Five strictly correlated electrons in a row of three model atoms

On a continuous line, the density ρ is a sum of normalized peaks, with weights 1 for exp(−2|x|), 1 for exp(−|x − 6|) and 3 for exp(−|x − 12|). Pairs at distance d repel with w = exp(−d/5)/d. V is the least mean repulsion of any plan, a joint distribution of the five positions with density ρ.

Bounds on the repulsion are rounded outwards (lower ones down, upper ones up), but the terms of a sum to the nearest. Gaps come from the printed numbers.

Let N(x) be the mean number to the left of x. For falling, convex w, Seidl's plan is optimal (Colombo, De Pascale and Di Marino): draw t uniformly from (0, 1), and put the electrons where N(x) = t, t + 1, t + 2, t + 3 and t + 4. It keeps the count in every interval as steady as whole numbers allow. Here the electrons' territories meet at x = 2.00, 8.45, 11.60 and 12.41.

To bound its energy, cut t into K equal slices. Since w is convex, a pair's mean repulsion in a slice is at least w at its mean distance (Jensen), and at most the chord of w there, drawn across all distances that the positions' ranges allow (w at the least, if they are unbounded). For K = 5, with the chords from unrounded positions:
t | ranges of the positions | mean positions | repulsion ≥ | ≤
0 to 0.2 | −∞ to −0.46, 2.00 to 5.08, 8.45 to 10.03, 11.60 to 11.78, 12.41 to 12.63 | −0.96, 4.15, 9.37, 11.69, 12.51 | 0.070 + 0.012 + 0.006 + 0.005 + 0.067 + 0.029 + 0.022 + 0.271 + 0.170 + 1.035 ≥ 1.68 | 2.08
0.2 to 0.4 | −0.46 to −0.11, 5.08 to 5.77, 10.03 to 10.69, 11.78 to 11.93, 12.63 to 12.92 | −0.27, 5.46, 10.39, 11.86, 12.77 | 0.055 + 0.011 + 0.007 + 0.006 + 0.076 + 0.043 + 0.032 + 0.507 + 0.261 + 0.916 ≥ 1.91 | 2.07
0.4 to 0.6 | −0.11 to 0.11, 5.77 to 6.21, 10.69 to 11.09, 11.93 to 12.07, 12.92 to 13.32 | −0.001, 5.992, 10.902, 12.001, 13.106 | 0.050 + 0.010 + 0.008 + 0.006 + 0.076 + 0.050 + 0.034 + 0.730 + 0.292 + 0.726 ≥ 1.98 | 2.12
0.6 to 0.8 | 0.11 to 0.45, 6.21 to 6.87, 11.09 to 11.37, 12.07 to 12.22, 13.32 to 14.02 | 0.26, 6.51, 11.24, 12.14, 13.63 | 0.046 + 0.010 + 0.008 + 0.005 + 0.082 + 0.058 + 0.034 + 0.928 + 0.259 + 0.498 ≥ 1.92 | 2.07
0.8 to 1 | 0.45 to 2.00, 6.87 to 8.45, 11.37 to 11.60, 12.22 to 12.41, 14.02 to ∞ | 0.90, 7.53, 11.49, 12.31, 15.02 | 0.040 + 0.011 + 0.009 + 0.004 + 0.114 + 0.080 + 0.030 + 1.035 + 0.140 + 0.215 ≥ 1.67 | 2.17

Averaging over the slices, with the last upper bound standing for V in gap/V:
K | V ≥ | V ≤ | gap/V | time
1 | 1.56 | no bound | – | 0.01 s
2 | 1.76 | 3.45 | 91% | 0.02 s
5 | 1.832 | 2.102 | 15% | 0.04 s
20 | 1.8550 | 1.8763 | 1.1% | 0.1 s
100 | 1.85680 | 1.85818 | 0.074% | 0.7 s
500 | 1.856928 | 1.857046 | 0.0064% | 4 s

The dual certificate is the Kantorovich potential u, whose slope at x is the leftward force from the other electrons when one is at x. With u(−∞) = 0, uncertified and from unrounded positions:
x | ρ | N(x) | the others | u′ | u
−1 | 0.14 | 0.068 | 4.0, 9.2, 11.7, 12.5 | 0.04 | 0.17
0 | 1.0 | 0.501 | 6.0, 10.9, 12.0, 13.1 | 0.03 | 0.20
1 | 0.14 | 0.936 | 7.8, 11.5, 12.3, 15.2 | 0.02 | 0.22
2 | 0.028 | 1.000 | −4.6, 8.5, 11.6, 12.4 | 0.01 | 0.25
3 | 0.028 | 1.024 | −1.5, 8.7, 11.6, 12.4 | −0.01 | 0.24
4 | 0.069 | 1.068 | −1.0, 9.2, 11.7, 12.5 | 0.01 | 0.24
5 | 0.19 | 1.185 | −0.5, 10.0, 11.8, 12.6 | 0.03 | 0.26
6 | 0.50 | 1.504 | 0.0, 10.9, 12.0, 13.1 | 0.04 | 0.30
7 | 0.19 | 1.826 | 0.5, 11.4, 12.2, 14.2 | 0.06 | 0.35
8 | 0.095 | 1.960 | 1.2, 11.6, 12.4, 15.6 | 0.10 | 0.43
9 | 0.10 | 2.050 | −1.2, 3.7, 11.6, 12.5 | 0.17 | 0.56
10 | 0.21 | 2.194 | −0.5, 5.0, 11.8, 12.6 | 0.40 | 0.83
11 | 0.56 | 2.548 | 0.0, 6.1, 12.0, 13.2 | 1.08 | 1.50
12 | 1.5 | 3.499 | 0.0, 6.0, 10.9, 13.1 | −0.03 | 2.66
13 | 0.55 | 4.448 | −0.1, 5.9, 10.8, 12.0 | −1.12 | 1.44
14 | 0.20 | 4.797 | 0.4, 6.9, 11.4, 12.2 | −0.44 | 0.72
15 | 0.075 | 4.925 | 0.9, 7.7, 11.5, 12.3 | −0.21 | 0.42
16 | 0.027 | 4.973 | 1.4, 8.1, 11.6, 12.4 | −0.11 | 0.26
17 | 0.010 | 4.990 | 1.7, 8.3, 11.6, 12.4 | −0.07 | 0.17

Moving the peaks, with their shapes fixed (K = 200):
centres | V ≥ | V ≤
0, 3, 6 | 2.66164 | 2.66231
0, 4.5, 9 | 2.09699 | 2.09752
0, 9, 18 | 1.68339 | 1.68386
0, 12, 24 | 1.63079 | 1.63129